A particle in a floor plan of 13 rectangles

A B C · ·
D E F G H
I J K L M

The columns are 1, 1, 2, 3 and 1 wide, and the rows, from the top, 1, 2 and 4 high. Bound the lowest eigenvalue λ of the continuum −∇² in the lettered region, with ψ = 0 on its walls. How is the kinetic energy shared between the directions?

Bounds, including the ranges in percent, are rounded outwards (lower ones down, upper ones up). Gaps and those ranges come from the printed bounds.

Enlarging the region lowers λ, so the enclosing 8×7 box gives λ ≥ π²(1/64 + 1/49) ≥ 0.3556. Rounding it into a disc of the same area 52 also lowers it (Faber–Krahn), so λ ≥ 2.4048²π/52 ≥ 0.3493. Along a wall-to-wall chord of length ℓ, the kinetic energy is at least π²/ℓ² per unit probability. Summed over the axis-parallel chords through a point, 1/ℓ² is 1/64 + 1/49 = 113/3136 in D, E, F, I, J and K; 1/64 + 1/36 = 25/576 in G, H, L and M; 1/49 + 1/16 = 65/784 in A, B and C. So λ ≥ 113π²/3136 ≥ 0.3556.

The inscribed 8×6 rectangle DEFGHIJKLM gives λ ≤ 25π²/576 ≤ 0.4284. A better trial state mixes the normalized ground states of two rectangles, each extended by zero: u₁ on DEFGHIJKLM (8×6, level 0.4284) and u₂ on ABCDEFIJK (4×7, level 0.8183). Where they overlap, (∫uᵢuⱼ, ∫∇uᵢ·∇uⱼ) is (0.578, 0.206) for u₁u₂. These are rounded to the safe side, and ψ = 10u₁ + u₂ has ∫ψ² ≥ 112.56 and ∫|∇ψ|² ≤ 47.7783, so λ ≤ 0.4245.

Hersch's method gives each shared edge its own number p, and adds p∫ψ² over that edge to the energy on one side and −p∫ψ² on the other, which changes nothing in total. Each rectangle then separates into intervals with these Robin coefficients at their ends (∞ at walls), and λ is at least the lowest rectangle's level. The table gives each interval's two coefficients and its ground state, with rounded constants and coordinates measured within the rectangle, and adds up the exact levels, each rounded down.

rectangle | x ends: ground state | y ends: ground state | level ≥
A | (∞, −0.934): sin(0.442x) | (−0.931, ∞): sin(0.452(1−y)) | 0.1954 + 0.2041 = 0.3995
B | (0.934, −0.499): sinh(0.165x + 0.18) | (−0.854, ∞): sin(0.652(1−y)) | −0.0272 + 0.4254 = 0.3982
C | (0.499, ∞): sin(1.01(2−x)) | (−1.202, ∞): sinh(0.794(1−y)) | 1.0282 − 0.6311 = 0.3971
D | (∞, −0.928): sin(0.461x) | (−0.123, 0.931): sin(0.430(2−y) + 0.43) | 0.2129 + 0.1847 = 0.3976
E | (0.928, −0.333): sin(0.488x + 0.48) | (−0.139, 0.854): sin(0.399(2−y) + 0.44) | 0.2380 + 0.1593 = 0.3973
F | (0.333, 0.169): cos(0.476x − 0.61) | (−0.181, 1.202): sin(0.413(2−y) + 0.33) | 0.2264 + 0.1709 = 0.3973
G | (−0.169, 0.946): sin(0.234(3−x) + 0.24) | (−0.248, ∞): sin(0.585(2−y)) | 0.0549 + 0.3420 = 0.3969
H | (−0.946, ∞): sin(0.400(1−x)) | (−0.329, ∞): sin(0.490(2−y)) | 0.1602 + 0.2396 = 0.3998
I | (∞, −0.936): sin(0.435x) | (∞, 0.123): sin(0.458y) | 0.1895 + 0.2099 = 0.3994
J | (0.936, −0.372): sin(0.426x + 0.43) | (∞, 0.139): sin(0.465y) | 0.1813 + 0.2164 = 0.3977
K | (0.372, 0.028): cos(0.406x − 0.74) | (∞, 0.181): sin(0.482y) | 0.1644 + 0.2327 = 0.3971
L | (−0.028, 0.961): sin(0.375(3−x) + 0.37) | (∞, 0.248): sin(0.507y) | 0.1404 + 0.2565 = 0.3969
M | (−0.961, ∞): sin(0.341(1−x)) | (∞, 0.329): sin(0.531y) | 0.1160 + 0.2822 = 0.3982

Hence λ ≥ 0.3969, set by G and L. Subdividing tightens this. Each row below uses the optimal p on its grid for the lower bound, and Rayleigh–Ritz with piecewise biquadratic functions for the upper one. Graded parts grow as 1:3:5:… from both ends.

parts per side | numbers p | functions | lower | upper | gap/upper | time
1 | 18 | 37 | 0.3972 | 0.4067 | 2.3% | 20 ms
2 equal | 88 | 177 | 0.3999 | 0.4041 | 1.0% | 30 ms
4 equal | 384 | 769 | 0.4017 | 0.4036 | 0.47% | 60 ms
8 equal | 1600 | 3201 | 0.40262 | 0.40345 | 0.21% | 0.2 s
8 graded | 1600 | 3201 | 0.40296 | 0.40339 | 0.11% | 0.2 s
16 graded | 6528 | 13057 | 0.40324 | 0.40337 | 0.032% | 1.1 s

The certificate's 0.3969 closes 86% of the gap between the chords' 0.3556 and the upper bound 0.40337.

Let T be the ground state's kinetic energy along the x axis. Multiplying that term by t is the same as dividing lengths along the axis by √t, and the new level is at most 0.40337 + (t − 1)T.

t | lower | upper | hence
0.25 | 0.27486 | 0.27503 | T ≤ 0.172
0.64 | 0.34410 | 0.34430 | T ≤ 0.165
0.81 | 0.37222 | 0.37243 | T ≤ 0.164
1.21 | 0.43698 | 0.43720 | T ≥ 0.160
1.44 | 0.47374 | 0.47396 | T ≥ 0.159
4 | 0.87553 | 0.87575 | T ≥ 0.157

With 0.40324 ≤ λ ≤ 0.40337, T is 39% to 41% of λ along x (the best trial state has 40.1%).